Raising a lower bound one Pauli string at a time: 6 electrons in 4 orbitals of thiazyl fluoride with its N–S bond stretched to 1.60 Å

Thiazyl fluoride (FNS, SMILES N#SF), with its N–S bond stretched from 1.42 to 1.60 Å. We keep 6 electrons in 4 localized RHF/cc-pVDZ orbitals, and freeze the other 26. Filled in the mean field: 1 = s(S), 2 = π(N–S), 3 = σ(N–S). Empty: 4 = σ*(N–S).

With 3 up and 3 down electrons there are 16 determinants, which fit in 4 qubits. Qubits 1 and 2 say which orbital has no up electron, as 00, 10, 01 or 11 for orbitals 1 to 4, and qubits 3 and 4 say which has no down electron. In Pauli strings, with rounded coefficients in millihartree and without its constant or any very small terms, H is defined as the average of this sum and its image under the exchange of qubits 1 ↔ 3 and 2 ↔ 4:
54 X1 + 636 Z1 + 168 X2 + 280 Z2 − 15 X1X2 − 54 X1Z2 + 15 Y1Y2 + 168 Z1X2 − 228 Z1Z2 + 52 X1X3 + 12 X1Z3 + 11 Z1Z3 + 19 X1X4 + 59 X1Z4 − 3 Z1X4 + 15 Z1Z4 + 10 X2X4 − 8 X2Z4 + 64 Z2Z4 + 7 X1X2X3 − 10 X1X2Z3 − 38 X1Z2X3 − 12 X1Z2Z3 + 18 Y1Y2X3 + 10 Y1Y2Z3 − 3 Z1X2X3 − 3 Z1X2Z3 + 18 Z1Z2X3 + 14 Z1Z2Z3 + 18 X1X2X4 − 29 X1X2Z4 + 3 X1Z2X4 − 59 X1Z2Z4 − 3 Y1Y2X4 + 29 Y1Y2Z4 − 5 Z1X2X4 − 8 Z1X2Z4 − 11 Z1Z2X4 + 56 Z1Z2Z4 + 21 X1X2X3X4 + 18 X1X2X3Z4 + 2 Y1Y2X3X4 + 3 X1X2Z3X4 − 24 X1X2Z3Z4 + 52 X1Z2X3Z4 + 7 Y1Y2X3Z4 − 19 X1Z2Z3X4 − 18 X1Z2Z3Z4 + 21 Y1Y2Y3Y4 − 18 Y1Y2Z3X4 + 24 Y1Y2Z3Z4 + 10 Z1X2Z3X4 − 11 Z1X2Z3Z4 + 24 Z1Z2Z3Z4

E₀ is the lowest eigenvalue of this H. Its energy is linear in the moments, the expectation values of Pauli strings. As H is real, we can take the state to be real, so that strings with an odd number of Y's have moment zero. We also average the state over the exchange, so that a string and its image have the same moment. Minimizing ⟨H⟩ over all values of the moments that meet a chosen set of necessary conditions is a semidefinite program, and gives a lower bound (the moment or sum-of-squares hierarchy, or bootstrap).

The conditions that we impose are:
- Box bounds: every moment is within ±1.
- The square O†O has ⟨O†O⟩ ≥ 0 for every real combination O of the operators in a chosen basis, so that their moment matrix ⟨A†B⟩ is positive semidefinite. The basis can hold 1 and any string, times i if it has an odd number of Y's. Products follow from X² = Y² = Z² = 1, XY = iZ, YZ = iX and ZX = iY. A moment enters the program when it first appears in H or in a condition, so a larger basis can bring new unknowns. So we test a candidate on the known part of its matrix, leaving out the operators whose products with it are new moments.

This H is small enough to diagonalize, so we do that first. To make a trial state, we take the main kets of the exact lowest state, and optimize and round their amplitudes. This trial state, which we don't normalize, gives an upper bound. Its kets give the qubits in order, with Z = 1 on 0 and Z = −1 on 1.
ψ = 50|1111⟩ − 4|0101⟩ − |0000⟩ + |0100⟩ − |1010⟩ + |0001⟩
Its energy is U ≈ −1113.231, and its correlation energy, counted from its first ket, is 13.2. By the gap we mean U minus the lower bound, and by a gain or loss a rise or fall of the lower bound. We also use E₀ to judge our progress and decide when to stop.

We start with these operators in the basis:
Basis: 1, X1, Z1, X2, Z2, X3, Z3, X4, Z4, X1Z2, Z1X2, Z1Z2, X1X3, X1Z4, Z2X3, Z2Z4, X3Z4, Z3X4, Z3Z4, X1Z2X3, X1Z2Z4, Z1Z2Z4, X1X3Z4, Z2X3Z4, Z2Z3Z4, X1Z2X3Z4
The bound is then −1290.2.

At each step we look for single operators or small groups that would rule out the current minimizer, and shortlist them, mainly by cheap estimates that use ψ. We try each candidate by solving again, and keep the one that raises the bound most per operator. Those that we show or work through are picked afterwards: the winner, and a sample that favours large gains and violations. Choices are made before rounding, and ties or very near ties are broken arbitrarily. Gains, losses and computed bounds follow from the rounded gaps, so a very small gain or loss shows as zero. Moments, matrix entries, weights and other diagnostics are each rounded from unrounded values, so they can disagree in the last digits, or show as zero when small. Numbers are computed in floating point unless they are called proved. Proved bounds are rounded outwards, and the windows between them come from the printed numbers, as do percentages. By the minimizer we mean the optimal moments, taken near their analytic centre if they aren't unique.

The dual solution is a certificate: it writes ⟨H⟩ as the bound plus nonnegative terms, such as weighted squares. A term's slack is its value in ψ, so the slacks add up to the gap and show where the bound, or ψ, falls short. In a tight certificate, an operator's square can therefore have a large weight only if the operator nearly annihilates ψ. A certificate's split into squares isn't unique, so squares that we quote in different places can come from different splits.

Step 1. The gap is 177.0. We try 50 candidates, and show 7.
(a) The minimizer has ⟨X1X2Z3⟩ = 1 (0.00 in ψ; coefficient −10 in ⟨H⟩, counting every term with this moment), ⟨X1X2Z3Z4⟩ = 1 (0.00 in ψ; coefficient −24 in ⟨H⟩) and ⟨Z2⟩ = −1.00. For O = X3 + X3Z4 + iX1X2Y3,
⟨O†O⟩ = 3 + 2⟨Z2⟩ − 2⟨X1X2Z3⟩ − 2⟨X1X2Z3Z4⟩ = 3.00 − 2.00 − 2.00 − 2.00 = −3.00, against 1.0 in ψ.
Adding iX1X2Y3 would bring in 6 new moments, and constrain ⟨X1X2Z3Z4⟩, ⟨X1X2X3X4⟩ and ⟨X1X2Z3⟩, whose box-bound terms have slack 24 + 20 + 10 = 54. It gains 51.4.
(b) The minimizer has ⟨X1X2X4⟩ = −1 (0.00 in ψ; coefficient 18 in ⟨H⟩), ⟨Y1Y2Z3X4⟩ = 1 (0.00 in ψ; coefficient −18 in ⟨H⟩) and ⟨Z1Z2Z3⟩ = −1.00. For O = Z3Z4 − iY1Y2Y4 + Z1Z2Z4,
⟨O†O⟩ = 3 − 2⟨Y1Y2Z3X4⟩ + 2⟨Z1Z2Z3⟩ + 2⟨X1X2X4⟩ = 3.00 − 2.00 − 2.00 − 2.00 = −3.00, against 1.0 in ψ.
Adding iY1Y2Y4 would bring in 6 new moments, and constrain ⟨Y1Y2Z3Z4⟩, ⟨X1X2X4⟩, ⟨Y1Y2Z3X4⟩, ⟨Y1Y2X4⟩ and 2 more, whose box-bound terms have slack 24 + 18 + 18 + 3 + 5 = 68. It gains 87.0.
Gains from other candidates: iX1X2Y4 → 85.7; X2X3X4 → 72.4; iY2X3X4 → 85.7; iY1Y2Z3Y4 → 85.7; iZ1Z2Y3X4 → 56.8.
We keep iY1Y2Y4.

In tables, O combines the new operators, and perhaps some already in the basis, so that its square has a negative average at the minimizer.

Step 2. The gap is 90.0. We try 50 candidates, and show 10.
Terms with most slack, taking at most one from each block: 24(1 − ⟨X1X2Z3Z4⟩) has 24; 21(1 + ⟨X1X2X3X4⟩) has 20; 21(1 + ⟨Y1Y2Y3Y4⟩) has 20.
The off-diagonal moments that lower the minimizer's energy most, relative to ψ, are ⟨X1X2Z3Z4⟩ = 1 (0.00 in ψ; coefficient −24 in ⟨H⟩), ⟨X1X2X3X4⟩ = −1 (−0.04 in ψ; coefficient 21 in ⟨H⟩), ⟨Y1Y2Y3Y4⟩ = −1 (−0.04 in ψ; coefficient 21 in ⟨H⟩) and ⟨X1X2Z3⟩ = 1 (0.00 in ψ; coefficient −10 in ⟨H⟩).
The minimizer has ⟨X1X2Z3⟩ = 1 (0.00 in ψ; coefficient −10 in ⟨H⟩), ⟨X1X2Z3Z4⟩ = 1 (0.00 in ψ; coefficient −24 in ⟨H⟩) and ⟨Z2⟩ = −0.99. For O = X1 + X1Z2 + iY1X3X4,
⟨O†O⟩ = 3 + 2⟨Z2⟩ − 2⟨X1X2Z3⟩ − 2⟨X1X2Z3Z4⟩ = 3.00 − 1.98 − 2.00 − 2.00 = −2.98, against 1.0 in ψ.
Adding iY1X3X4 would bring in 5 new moments, and constrain ⟨X1X2Z3Z4⟩, ⟨X1X2X3X4⟩ and ⟨X1X2Z3⟩, whose box-bound terms have slack 24 + 20 + 10 = 54. It gains 51.1.
Other candidates:
add | O | ⟨O†O⟩ | in ψ | gain
Z1X4 | X3 − Z1X4 + Z2X3 | −3.0 | 1.0 | 36.3
iX1X2Y3 | X3 + X3Z4 + iX1X2Y3 | −3.0 | 1.0 | 52.9
X1X2Z3 | Z4 − X1X2Z3 + 1 | −3.0 | 1.0 | 43.4
Z1X3X4 | Z2 − Z1X3X4 + 1 | −3.0 | 1.0 | 43.4
iY2X3X4 | X1Z2 + iY2X3X4 + 0.6 Z1X2 + 0.6 X1Z2Z4 | −1.7 | 1.4 | 40.9
X1X2Z3Z4 | Z4 − X1X2Z3Z4 + 1 | −3.0 | 1.0 | 43.4
Z1X2Y3Y4 | X1Z2 + Z1X2Y3Y4 + 0.6 X2 + 0.6 X1Z2Z4 | −1.7 | 1.4 | 29.3
Z1Z2X3X4 | Z2 − Z1Z2X3X4 + 1 | −3.0 | 1.0 | 43.4
iZ1Z2X3Y4 | Z4 + Z2Z4 − iZ1Z2X3Y4 | −3.0 | 1.0 | 33.4
We keep iX1X2Y3.

Step 3. The gap is 37.1. We try 51 candidates, and show 9.
Terms with most slack: 21(1 + ⟨Y1Y2Y3Y4⟩) has 20; 10(1 + ⟨Y1Y2Z3⟩) has 10.
Off the diagonal, the energy is lowered most by ⟨Y1Y2Y3Y4⟩ = −1 (−0.04 in ψ; coefficient 21 in ⟨H⟩), ⟨Y1Y2Z3⟩ = −1 (0.00 in ψ; coefficient 10 in ⟨H⟩), ⟨Y1Y2Z3Z4⟩ = −0.09 (0.00 in ψ; coefficient 24 in ⟨H⟩) and ⟨X1X2X3X4⟩ = −0.13 (−0.04 in ψ; coefficient 21 in ⟨H⟩).
The minimizer has ⟨Y1Y2Z3⟩ = −1 (0.00 in ψ; coefficient 10 in ⟨H⟩), ⟨Z2⟩ = −0.99 and ⟨Y1Y2Z3Z4⟩ = −0.09. For O = X1 + 0.7 X1Z4 + 0.7 iZ1Y2Z3,
⟨O†O⟩ = 1.98 + 1.4⟨Z2⟩ + 1.4⟨Y1Y2Z3⟩ + 0.98⟨Y1Y2Z3Z4⟩ = 1.98 − 1.39 − 1.40 − 0.09 = −0.90, against 0.58 in ψ.
Adding iZ1Y2Z3 would bring in the new moments ⟨Z1Y2Y3⟩, ⟨Y1X2Y3Z4⟩ and ⟨Y1Z2Z3Y4⟩, and constrain ⟨Y1Y2Z3⟩, whose box-bound term has slack 10.0. It gains 11.0.
Other candidates:
add | O | ⟨O†O⟩ | in ψ | gain
iZ2Y4, Y1X2Z3Y4 | Y1X2Z3Y4 + 0.6 Z2X3 + 0.6 iZ2Y4 + 0.6 iY1Y2Y4 | −1.5 | 0.88 | 32.7
Z1X2Z3 | X1Z2 + 0.7 Z1X2Z3 + 0.7 X1Z2Z4 | −0.89 | 0.58 | 12.1
X1X2Y3Y4 | Z1Z2 + 0.7 Z1 − 0.7 X1X2Y3Y4 | −0.81 | 0.53 | 21.5
iY1Y2Y3Z4 | iY1Y2Y3Z4 + 0.6 X4 − 0.6 X3Z4 − 0.6 iX1X2Y3 | −1.5 | 0.85 | 28.6
Y1Y2Z3X4 | Y1Y2Z3X4 + 0.6 X4 + 0.6 X3Z4 + 0.6 iY1Y2Y4 | −1.5 | 0.88 | 30.2
iY1Y2Z3Y4 | X3 + 0.7 Z2X3 + 0.7 iY1Y2Z3Y4 | −0.81 | 0.53 | 21.9
iY1Z2Y3Y4 | X1Z2 + 0.7 X1 − 0.7 iY1Z2Y3Y4 | −0.89 | 0.58 | 28.4
Z1X2Y3Y4 | X1Z2 + Z1X2Y3Y4 + 0.6 X2 + 0.6 X1Z2Z4 | −1.7 | 1.4 | 28.6
We keep Y1Y2Z3X4. To see why Y1Y2Z3X4 and iY1Y2Y4 go together, note that Y1Y2Z3X4|1111⟩ = −iY1Y2Y4|1111⟩. So this ket of ψ is annihilated by Y1Y2Z3X4 + iY1Y2Y4. Its square averages to 0.029 in ψ, against 1.0 for Y1Y2Z3X4 alone. The new certificate has Y1Y2Z3X4 in the square of X3 + 0.83 X3Z4 + 0.75 Z3 + 0.62 Y1Y2Z3X4 + 0.54 iY1Y2Y4 + …, with weight 20, and its cross terms with Y1Y2Z3X4 supply all of the coefficient 21 of ⟨Y1Y2Y3Y4⟩ in ⟨H⟩.

If a square averages to −v at the minimizer, forcing it up to zero should raise the bound by about kv²/2, where k is its stiffness. A new operator often gains more than that, since it allows other squares too. One extra solve gives the stiffness of every square: 1/k = gᵀ(∇²Φ)⁻¹g, where g is the gradient of that average with respect to the independent moments, and Φ = −μ Σ log det is the interior-point solver's barrier, summed over the blocks and scalar inequalities, at the central path's point with μ = gap/200. These estimates can be a poor guide, so we leave them out at steps where box bounds account for much of the gap, and out of a step's table, or its set of worked examples, if that has an estimate far above the gap.

Step 4. The gap is 6.86. We try 51 candidates, and show 10.
Terms with most slack: the square of X4 + 0.95 Z3X4 + 0.79 X3Z4 + 0.64 X1 + … with weight 64 has 4.2.
Off the diagonal, the energy is lowered most by ⟨Y1Y2Z3Z4⟩ = −0.13 (0.00 in ψ; coefficient 24 in ⟨H⟩), ⟨X1Z2X3Z4⟩ = −0.193 (−0.158 in ψ; coefficient 52 in ⟨H⟩), ⟨X1X3⟩ = −0.191 (−0.158 in ψ; coefficient 52 in ⟨H⟩) and ⟨Y1Y2Z3⟩ = −0.17 (0.00 in ψ; coefficient 10 in ⟨H⟩).
The minimizer has ⟨Y1Y2Z3⟩ = −0.17 (0.00 in ψ; coefficient 10 in ⟨H⟩), ⟨Y1Y2Z3Z4⟩ = −0.13 (0.00 in ψ; coefficient 24 in ⟨H⟩), ⟨Z2⟩ = −1.00, ⟨Y1Y2⟩ = 0.02, ⟨Z1Z2⟩ = 0.98 and ⟨Y1Y2Z4⟩ = −0.01. For O = X4 − iY4 + Y1Y2Z3X4 + 0.8 iY1Y2Y4,
⟨O†O⟩ = 3.64 + 2⟨Z2⟩ + 2⟨Y1Y2Z3⟩ − 1.6⟨Y1Y2Z4⟩ + 2⟨Y1Y2Z3Z4⟩ − 1.6⟨Y1Y2⟩ − 1.6⟨Z1Z2⟩ = 3.64 (diagonal) − 4.18 (cross terms) = −0.54, against 0.068 in ψ.
Adding iY4 would give the enlarged matrix the lowest eigenvalue −0.17, whose eigenvector's square has stiffness 250, which suggests a gain of 3.6. It gains 3.76.
Other candidates:
add | lowest eigenvector of the enlarged matrix | eigenvalue −v | eigenvector's square in ψ | k | kv²/2 | gain
iY1X3 | 0.6 Z3 − 0.6 iY1X3 + 0.2 X1X3 + 0.2 X1Z2X3Z4 + … | −0.21 | 0.002 | 34 | 0.75 | 1.11
X2X4, iZ1X2Y3Z4, Z1Y2Y3Z4 | 0.5 Z1Y2Y3Z4 + 0.5 X1X3Z4 + 0.5 iZ1X2Y3Z4 + 0.3 X1X3 + … | −0.21 | 0.023 | 170 | 3.7 | 4.77
iZ3Y4 | 0.6 iZ3Y4 + 0.5 iY1Y2Y4 + 0.4 Y1Y2Z3X4 − 0.3 Z3X4 + … | −0.18 | 0.014 | 230 | 3.7 | 4.81
X1Y3Y4 | 0.6 X4 + 0.6 Z3X4 + 0.3 X3Z4 − 0.1 X1Y3Y4 + … | −0.021 | 0.014 | 19000 | 4.2 | 3.92
X1Z2X3X4 | 0.6 X4 + 0.6 Z3X4 − 0.3 Z2X3 − 0.1 X1Z2X3X4 + … | −0.021 | 0.012 | 15000 | 3.3 | 3.89
iX1Z2Y3Z4 | 0.6 Z1Z2Z4 − 0.6 iX1Z2Y3Z4 + 0.2 X1Z2X3Z4 + 0.2 X1X3 + … | −0.21 | 0.002 | 34 | 0.75 | 1.07
iY1Y2Z3Y4 | 0.6 iY1Y2Z3Y4 − 0.5 X4 − 0.5 Z3X4 − 0.3 Y1Y2Z3X4 + … | −0.16 | 0.017 | 240 | 3.1 | 2.45
iY1Z2Y3Y4 | 0.7 X1Z2 + 0.6 X1 − 0.2 iY1Z2Y3Y4 − 0.1 Z1X2 + … | −0.042 | 0.041 | 1100 | 1.0 | 2.03
Z1Z2X3Z4 | 0.6 Z1Z2X3Z4 + 0.4 Z3X4 + 0.4 X4 − 0.3 iY1Y2Y4 + … | −0.13 | 0.032 | 360 | 3.0 | 4.28
We keep iZ3Y4. Note that iZ3Y4|1111⟩ = Z3X4|1111⟩. So this ket of ψ is annihilated by iZ3Y4 − Z3X4. Its square averages to 0.005 in ψ, against 1.0 for iZ3Y4 alone. The new certificate has iZ3Y4 in the square of Z3X4 − 0.87 iZ3Y4 + 0.48 X3Z4 + 0.34 X3 + …, with weight 139.

Step 5. The gap is 2.052. We try 50 candidates, and show 7.
Off the diagonal, the energy is lowered most by ⟨X1X2Z3Z4⟩ = 0.06 (0.00 in ψ; coefficient −24 in ⟨H⟩), ⟨X1X2Z4⟩ = 0.026 (0.000 in ψ; coefficient −29 in ⟨H⟩) and ⟨Y1Y2Y3Y4⟩ = −0.071 (−0.037 in ψ; coefficient 21 in ⟨H⟩).
The minimizer has ⟨X1X2Z3Z4⟩ = 0.059 (0.00 in ψ; coefficient −24 in ⟨H⟩), ⟨Y1Y2⟩ = 0.026 (0.000 in ψ; coefficient 15 in ⟨H⟩), ⟨X1X2Z4⟩ = 0.026 (0.000 in ψ; coefficient −29 in ⟨H⟩), ⟨Z1⟩ = −0.984, ⟨Y1Y2Z3⟩ = −0.015 and ⟨Z1Z2Z3Z4⟩ = 0.995. For O = iX1X2Y4 − Y1Y2Z3X4 + 0.9 X4 + 0.9 Z3X4,
⟨O†O⟩ = 3.62 − 2⟨Z1Z2Z3Z4⟩ − 1.8⟨X1X2Z4⟩ − 1.8⟨X1X2Z3Z4⟩ − 1.8⟨Y1Y2Z3⟩ − 1.8⟨Y1Y2⟩ + 1.62⟨Z1⟩ = 3.620 (diagonal) − 3.757 (cross terms) = −0.137, against 0.028 in ψ.
Adding iX1X2Y4 would bring in the new moments ⟨Y2Y4⟩ and ⟨X1Y2X3Y4⟩, and give eigenvalue −0.045 and stiffness 470, so we expect 0.48. It gains 0.906.
Other candidates:
add | eigenvector | −v | in ψ | k | kv²/2 | gain
X1X2X3 | 0.5 X1X2X3 − 0.5 iX1X2Y3 + 0.4 X2 + 0.3 Z1X2 + … | −0.086 | 0.0054 | 140 | 0.52 | 1.452
Y1Y2X3 | 0.5 Y1Y2X3 + 0.5 iX1X2Y3 − 0.4 Z1X2 − 0.3 X2 + … | −0.090 | 0.0045 | 120 | 0.49 | 1.463
iZ1Z2Y3 | 0.7 iZ1Z2Y3 − 0.5 Z3X4 + 0.3 iZ3Y4 − 0.2 X4 + … | −0.071 | 0.011 | 250 | 0.63 | 0.934
X1X2X3Z4 | 0.5 X1X2X3Z4 + 0.5 iX1X2Y3 − 0.3 X2 + 0.3 Y1Y2Z3X4 + … | −0.10 | 0.005 | 110 | 0.55 | 1.284
Y1Y2X3Z4 | 0.5 Y1Y2X3Z4 − 0.5 iX1X2Y3 + 0.4 Z1X2 + 0.3 X2 + … | −0.091 | 0.0059 | 120 | 0.50 | 1.433
iY1Z2X3Z4 | 0.6 Z2Z3Z4 − 0.6 iY1Z2X3Z4 + 0.2 X1Z2X3Z4 + 0.2 X1X3 + … | −0.11 | 0.001 | 34 | 0.21 | 0.492
We keep Y1Y2X3. Note that Y1Y2X3|1111⟩ = −iX1X2Y3|1111⟩. So this ket of ψ is annihilated by Y1Y2X3 + iX1X2Y3. Its square averages to 0.005 in ψ, against 1.0 for Y1Y2X3 alone. The new certificate has Y1Y2X3 in the square of Y1Y2X3 + 0.89 iX1X2Y3 − 0.59 Z1X2 − 0.57 Z1 + …, with weight 21, and its cross terms with Y1Y2X3 supply −24 of the coefficient −38 of ⟨X1Z2X3⟩ in ⟨H⟩.

Step 6. The gap is 0.589. We try 50 candidates, and show 10.
Terms with most slack: the square of Z1 + 0.76 Z1X2 + 0.73 X2 + 0.76 + … with weight 29 has 0.22.
add | eigenvector | −v | in ψ | k | kv²/2 | gain
iY3 | 0.6 iY3 − 0.3 Z1Z2 + 0.3 Z1 + 0.3 Z1Z2Z4 + … | −0.028 | 0.0016 | 410 | 0.16 | 0.456
X1Z3 | 0.6 X1Z3 + 0.3 Z3Z4 − 0.3 Z2Z3Z4 − 0.3 Z3 + … | −0.048 | 0.0008 | 140 | 0.16 | 0.233
Z1Z2X3 | 0.6 Z1Z2X3 + 0.3 Z1 − 0.3 Z1Z2 + 0.3 Z1Z2Z4 + … | −0.048 | 0.0006 | 140 | 0.16 | 0.239
X1Y3Y4 | 0.5 iX1X2Y3 + 0.5 X4 + 0.4 Y1Y2X3 − 0.1 X1Y3Y4 + … | −0.0071 | 0.00055 | 12000 | 0.30 | 0.398
iX1X2Y3X4 | 0.4 Z1Z2Z4 + 0.4 Z3 + 0.3 Z3Z4 + 0.09 iX1X2Y3X4 + … | −0.0061 | 0.0013 | 12000 | 0.22 | 0.436
X1X2Y3Y4 | 0.4 Z3Z4 + 0.4 Z1Z2 − 0.1 X1X2Y3Y4 + 0.3 + … | −0.0070 | 0.0014 | 9500 | 0.23 | 0.430
Y1Y2X3X4 | 0.5 Z3Z4 + 0.4 Z1Z2 − 0.09 Y1Y2X3X4 + 0.3 + … | −0.0065 | 0.00081 | 11000 | 0.23 | 0.420
iY1Y2X3Y4 | 0.4 Z1Z2Z4 + 0.4 Z3 + 0.3 Z3Z4 − 0.09 iY1Y2X3Y4 + … | −0.0057 | 0.00065 | 13000 | 0.21 | 0.431
iZ1X2Y3X4 | 0.4 Y1Y2Z3X4 + 0.4 iY1Y2Y4 + 0.4 X1Z4 − 0.1 iZ1X2Y3X4 + … | −0.011 | 0.0005 | 3800 | 0.23 | 0.312
Z1Z2X3Z4 | 0.6 Z1Z2X3Z4 − 0.3 Z1 + 0.3 Z1Z2 − 0.3 Z1Z2Z4 + … | −0.048 | 0.0009 | 140 | 0.16 | 0.455
We keep iY3. Note that iY3|1111⟩ = Z2X3Z4|1111⟩. So this ket of ψ is annihilated by iY3 − Z2X3Z4. Its square averages to 0.027 in ψ, against 1.0 for iY3 alone. The new certificate has iY3 in the square of iY3 − 0.96 X1Z2Z4 − 0.94 Z2X3Z4 − 0.47 Z3Z4 + …, with weight 52, and its cross terms with iY3 supply −48 of the coefficient −54 of ⟨X1Z2⟩ in ⟨H⟩.

Step 7. The gap is 0.133. We try 51 candidates, and show 9.
add | eigenvector | −v | in ψ | k | kv²/2 | gain
iY1X2X4 | 0.5 iY1X2X4 + 0.5 iY1Y2Y4 + 0.4 Z2X3 − 0.3 X3Z4 + … | −0.0046 | 0.00071 | 120 | 0.001 | 0.060
Y1Y2X4 | 0.5 Y1Y2X4 − 0.5 iY1Y2Y4 + 0.3 Z2X3Z4 − 0.3 iY3 + … | −0.0042 | 0.00034 | 260 | 0.002 | 0.049
iX1X2Y3X4 | 0.4 Z1Z2Z4 + 0.3 Z3 + 0.3 Z3Z4 + 0.07 iX1X2Y3X4 + … | −0.0013 | 0.00018 | 20000 | 0.017 | 0.076
iX1Z2Z3Y4 | 0.5 iY3 − 0.4 X3 − 0.3 X1Z2Z4 + 0.03 iX1Z2Z3Y4 + … | −0.00037 | 0.00023 | 590000 | 0.040 | 0.049
iY1Y2X3Y4 | 0.4 Z1Z2Z4 + 0.3 Z2Z4 + 0.3 Z3 − 0.07 iY1Y2X3Y4 + … | −0.0013 | 0.00012 | 16000 | 0.014 | 0.076
Y1Z2Z3Y4 | 0.5 iY3 − 0.4 X3 − 0.4 X1Z2Z4 − 0.03 Y1Z2Z3Y4 + … | −0.00041 | 0.00022 | 450000 | 0.038 | 0.055
iZ1X2X3Y4 | 0.5 Y1Y2Z3X4 + 0.5 iY1Y2Y4 + 0.4 X1Z4 − 0.1 iZ1X2X3Y4 + … | −0.0036 | 0.00021 | 1700 | 0.011 | 0.041
Z1Y2X3Y4 | 0.5 Y1Y2Z3X4 + 0.5 iY1Y2Y4 + 0.4 X1Z4 + 0.1 Z1Y2X3Y4 + … | −0.0044 | 0.00019 | 2400 | 0.023 | 0.075
Z1Y2Y3X4 | 0.5 Y1Y2Z3X4 + 0.4 iY1Y2Y4 + 0.4 X1Z4 + 0.1 Z1Y2Y3X4 + … | −0.0044 | 0.00016 | 2000 | 0.019 | 0.077
We keep Z1Y2Y3X4.

With 7 operators added, the bound is −1113.287 and the gap is 0.056. We stop here, because little is left to gain in this way.

Putting every allowed operator into the basis would leave a gap of 0.045.

To see which of the first 6 choices still matter, we take each out of the final basis in turn:
operators | gain when added | loss if removed now
iY1Y2Y4 | 87.0 | 43.0
iX1X2Y3 | 52.9 | 54.5
Y1Y2Z3X4 | 30.2 | 0.961
iZ3Y4 | 4.81 | 0.392
Y1Y2X3 | 1.463 | 0.780
iY3 | 0.456 | 0.173

The sum-of-squares certificate for the conditions that we chose, rounded to rational numbers and verified in exact arithmetic, proves E₀ ≥ −1113.287. These are some of its main squares:
weight | operator | slack
90 | Z3X4 − 0.83 iZ3Y4 + 0.8 Z4 + 0.74 Z3Z4 + … | 0.009
78 | Z1 + 0.96 Z1X2 + 0.94 X2 + 1.03 + … | 0.027
69 | Z2X3Z4 + 0.61 X3 − 0.58 iY3 + 0.56 X3Z4 + … | 0.008
24 | Y1Y2X3 + 0.96 iX1X2Y3 + 0.47 X1X3Z4 − 0.41 Z4 + … | 0.004
23 | X1Z2Z4 − 0.99 iY1Y2Y4 − 0.97 Y1Y2Z3X4 + 0.78 X1Z2 + … | 0.005
16 | Z3 − 0.69 Z2Z3Z4 − 0.57 Z2Z4 + 0.83 + … | 0.004
Note that Z3X4|1111⟩ = iZ3Y4|1111⟩. So this ket of ψ is annihilated by Z3X4 − iZ3Y4. Its square averages to 0.005 in ψ, against 1.0 for Z3X4 alone.

With the trial state, we have proved −1113.287 ≤ E₀ ≤ −1113.230, a window of 0.057, or 0.43% of ψ's correlation energy. Our earlier diagonalization gave E₀ ≈ −1113.276, so the lower bound is off by 0.011 and the upper by 0.046.